Ground-state energy of a 1:1:1 mixture of vortices with Z = 2, 3 and 6 in 2 dimensions

Classical vortices of the species P, Q and R, with charges Z = 2, 3 and 6, fill a plane in the proportions 1:1:1. The pair energy is −Z_i Z_j ln r. A rigid background of charge density −1 neutralizes them, so a formula unit takes the area 11. Bound E₀, the infimum of the energy per formula unit PQR over all periodic arrangements, with any cell.

Bounds are rounded outwards (lower ones down, upper ones up). Gaps and other differences come from the printed bounds.

Spread each charge over a disc of radius a. That can only lower the repulsions, and the smeared system's field energy is nonnegative. Undoing the self-energy and the change in the background's attraction leaves (Z²/2)(ln a − 1/4) − πZa²/4 per particle (Onsager, Lieb and Narnhofer). With one radius for all, the best area is ΣZ²/ΣZ = 49/11, so a = 1.191 and E₀ ≥ −14.10 (bounds use the unrounded a). It's better to let each cover just the background that it neutralizes, which gives Z²(½ ln a − 3/8):
species | a | bound per particle | number
P | 0.79788 | −1.951583 | 1
Q | 0.97721 | −3.478765 | 1
R | 1.3820 | −7.676734 | 1
The sum is E₀ ≥ −13.1071.

Neutral crystals can coexist as thick slabs, and their energies add. The table gives Ewald energies per particle. It has the pure crystals and the best compounds tried (overall or for this composition), whose free parameters are tuned within a range.
formula | structure type | if unmixed | change | value, at most
P | triangular | – | – | −1.949087
Q | triangular | – | – | −3.473150
R | triangular | – | – | −7.654278
PR | checkerboard | −4.801683 | 0.014 | −4.787563
PQR | three-sublattice | −4.358838 | 0.065 | −4.293556
PR₂ | double rows (b/a = 3.78) | −5.752548 | 0.015 | −5.737812
P₂R | double rows (b/a = 2.75) | −3.850817 | −0.0014 | −3.852188
Q₄R | squares in squares | −4.309376 | 0.014 | −4.295376
The lowest combination with the right composition is Q + (1/2) R + (1/2) P₂R, with E ≤ −13.07857. Here P₂R is c2mm with a = 2.697 and b/a = 2.75, P at (0, 0.289), R at (0, 0). This state is 0.02853 above the better smearing bound. Overlaps account (from unrounded values) for 2.3% (P–P), 3.5% (P–R), 2.5% (Q–Q) and 5.1% (R–R), and field energy for the rest.

More generally, replace each pair energy by a smooth h_ij(r) that is no larger. If the matrix of Fourier transforms ĥ_ij(k) is positive semidefinite, the sum of h over all pairs and self-pairs is a sum of squares over k, so keeping k = 0 alone gives E₀ ≥ [Σ n_i n_j ∫(h_ij − v_ij)/11 − Σ n_i h_ii(0)]/2, where n = 1, 1, 1 and v_ij is the true pair energy. A semidefinite program takes h_ij as a Gaussian-smoothed pair energy plus a polynomial in r² times a Gaussian, and interval arithmetic verifies it. Its dual is the relaxed optimum, a set of neighbour shells (uncertified, and counted only above 0.02 neighbours) that no crystal need have. The uniform discs aren't among these functions, which is why a low degree can do worse. The table has the nearest shell of the pairs with R. Gaps are relative to ΣZ² = 49, the coupling of a formula unit.
method | R around P | R around Q | R around R | lower bound | gap | seconds (per Gaussian width)
one radius | – | – | – | −14.10 | 2.1% | –
own radii | – | – | – | −13.1071 | 0.058% | –
degree 3 | 0.17 at 2.13 | 0.19 at 2.33 | 6.33 at 2.68 | −13.202 | 0.25% | 0.5
degree 7 | 2.67 at 2.09 | 1.71 at 2.26 | 2.95 at 2.66 | −13.0943 | 0.032% | 1.8
degree 15 | 2.63 at 2.08 | 2.63 at 2.26 | 2.12 at 2.66 | −13.08546 | 0.014% | 2.3
degree 25 | 2.67 at 2.08 | 2.57 at 2.26 | 2.13 at 2.66 | −13.08514 | 0.013% | 4.9
So −13.08514 ≤ E₀ ≤ −13.07857. For comparison, Q has 6 Q around Q at 1.86; R has 6 R around R at 2.63; P₂R has 2 P around P at 1.47, 2 R around P at 2.07 and 2 R around R at 2.70.

Do the species mix? For one species with Z = 1 at density 1, the same method proves an energy ε of at least −0.66055872 per particle. By scaling, a fully separated state, whatever its crystals, has E ≥ Σ n Z²(ε + ¼ ln Z) ≥ −13.07652, and the pure crystals above give E ≤ −13.07651. The combination above is lower, so mixing saves between 0.00205 and 0.00863 per formula unit.